One electron in NH₂⁸⁺, with neighbouring nuclei 0.8 bohr apart

Nuclei of charges 1, 7 and 1 are fixed in that order on a line, 0.8 bohr apart. In atomic units and in the continuum, an electron has h = −∇²/2 − Σ Zₖ/rₖ. Bound its lowest level E.

Final and intermediate bounds are rounded outwards (lower ones down, upper ones up), with their coefficients rounded in the safe direction. Gaps come from the printed bounds.

1. The united atom. With kinetic shares 1/9, 7/9, 1/9, h is an average of atoms of charge 9, so E ≥ −9²/2 = −40.5.

2. One function on each nucleus. With K = (κ² − ∇²)/2, each 1/rₖ is K/κ on e^(−κrₖ) and at most K/(2κ) on its K-orthogonal complement (Coulomb Sturmians). In K's inner product their normalized overlap is S = (1 + κd)e^(−κd) at distance d. So h's nth level is at least −κ²/2 if Σ Zₖ + λₙ ≤ 2κ, where λₙ is the nth largest eigenvalue of SₖₗZₗ.
At κ = 8.03, S is at most 0.0121 (d = 0.8) and 0.0001 (d = 1.6), and λ₁ is at most the largest row sum with the weights 0.014, 1, 0.014:
nuclei 1 and 3: 1 + (7·0.0121 + 0.014·0.0001)/0.014 ≤ 7.051
nucleus 2: 7 + 0.028·0.0121 ≤ 7.001
As 9 + 7.051 ≤ 2·8.03, E ≥ −8.03²/2 ≥ −32.25.

3. A ball around each nucleus. For any vector field F, −∇² ≥ div F − F². Take F outward, of size Z(1 − x²) with x = r/a, in disjoint balls of radius a, and zero outside. In a ball that leaves the potential −W, with W ≤ Z²(1 − x²)²/2 + 2Zx/a + Σ Zₖ/(dₖ − ax), summed over the other nuclei at distances dₖ. That sum is convex, so it lies below its chord. The resulting quartic is convex for x ≥ 0.6, and below that x² − x⁴/2 ≥ 0.82x². Outside the balls the attraction is harmonic, so it peaks on a surface, where it's below W. Hence E ≥ −max W.
Nuclei 1 and 3, a = 0.24: the chord runs from 7/0.8 + 1/1.6 = 9.375 to 7/0.56 + 1/1.36 ≤ 13.24, so
W ≤ 9.875 + 12.20x − x² + x⁴/2 ≤ max(9.875 + 0.6·12.20 − 0.36·0.82, 21.575) ≤ 21.58.
Nucleus 2, a = 0.56: the chord runs from 2/0.8 = 2.5 to 2/0.24 ≤ 8.334, so
W ≤ 27 + 30.84x − 49x² + 49x⁴/2 ≤ max(27 + 30.84²/(4·40.18), 33.34) = 33.34.
So E ≥ −33.34.

4. A trial state. Put e^(−s) at nucleus 2, with s = 7r. Its kinetic energy is (1/2)·7², and its potential is 7·v(s), with v = 1/s − (1/s + 1)e^(−2s).
Charge 7 at the centre: v = 1.
Charge 2 at distance 0.8: s = 5.6 and v ≥ 0.17855.
So E ≤ (1/2)·7² − 7·(7 + 2·0.17855) ≤ −26.99.

Result: −32.25 ≤ E ≤ −26.99. Relative to the trial state's total binding, 26.99, the gaps are 50.1% (united atom), 19.5% (Sturmians) and 23.5% (balls). The nuclei repel by 14/0.8 + 1/1.6 ≥ 18.12, so the total is at least −14.13, above the −49/2 of separated nuclei.

Second case. Nuclei of charges 1, 7 and 1 are fixed in that order on a line, 1.2 bohr apart.

1. The united atom. As in the last case.

2. A ball around each nucleus.
Nuclei 1 and 3, a = 0.36: the chord runs from 7/1.2 + 1/2.4 = 6.25 to 7/0.84 + 1/2.04 ≤ 8.824, so
W ≤ 6.75 + 8.130x − x² + x⁴/2 ≤ max(6.75 + 0.6·8.130 − 0.36·0.82, 14.38) = 14.38.
Nucleus 2, a = 0.84: the chord runs from 2/1.2 ≤ 1.667 to 2/0.36 ≤ 5.556, so
W ≤ 26.167 + 20.56x − 49x² + 49x⁴/2 ≤ max(26.167 + 20.56²/(4·40.18), 22.227) ≤ 28.80.
So E ≥ −28.8.

3. A trial state. Put e^(−s) at nucleus 2, with s = 7r. Its kinetic energy is (1/2)·7², and its potential is 7·v(s), with v = 1/s − (1/s + 1)e^(−2s).
Charge 7 at the centre: v = 1.
Charge 2 at distance 1.2: s = 8.4 and v ≥ 0.11904.
So E ≤ (1/2)·7² − 7·(7 + 2·0.11904) ≤ −26.16.

Result: −28.8 ≤ E ≤ −26.16. Relative to the trial state's total binding, 26.16, the gaps are 54.8% (united atom) and 10.1% (balls). The nuclei repel by 14/1.2 + 1/2.4 ≥ 12.08, so the total is at least −16.72, above the −49/2 of separated nuclei.

Third case. Nuclei of charges 1, 7 and 1 are fixed in that order on a line, 1.65 bohr apart.

1. The united atom. As in the last case.

2. A ball around each nucleus.
Nuclei 1 and 3, a = 0.495: the chord runs from 7/1.65 + 1/3.3 ≤ 4.546 to 7/1.155 + 1/2.805 ≤ 6.418, so
W ≤ 5.046 + 5.913x − x² + x⁴/2 ≤ max(5.046 + 0.6·5.913 − 0.36·0.82, 10.459) ≤ 10.46.
Nucleus 2, a = 1.155: the chord runs from 2/1.65 ≤ 1.213 to 2/0.495 ≤ 4.041, so
W ≤ 25.713 + 14.95x − 49x² + 49x⁴/2 ≤ max(25.713 + 14.95²/(4·40.18), 16.163) ≤ 27.11.
So E ≥ −27.11.

3. A trial state. Put e^(−s) at nucleus 2, with s = 7r. Its kinetic energy is (1/2)·7², and its potential is 7·v(s), with v = 1/s − (1/s + 1)e^(−2s).
Charge 7 at the centre: v = 1.
Charge 2 at distance 1.65: s = 11.55 and v ≥ 0.086580.
So E ≤ (1/2)·7² − 7·(7 + 2·0.086580) ≤ −25.71.

Result: −27.11 ≤ E ≤ −25.71. Relative to the trial state's total binding, 25.71, the gaps are 57.5% (united atom) and 5.4% (balls). The nuclei repel by 14/1.65 + 1/3.3 ≥ 8.78, so the total is at least −18.33, above the −49/2 of separated nuclei.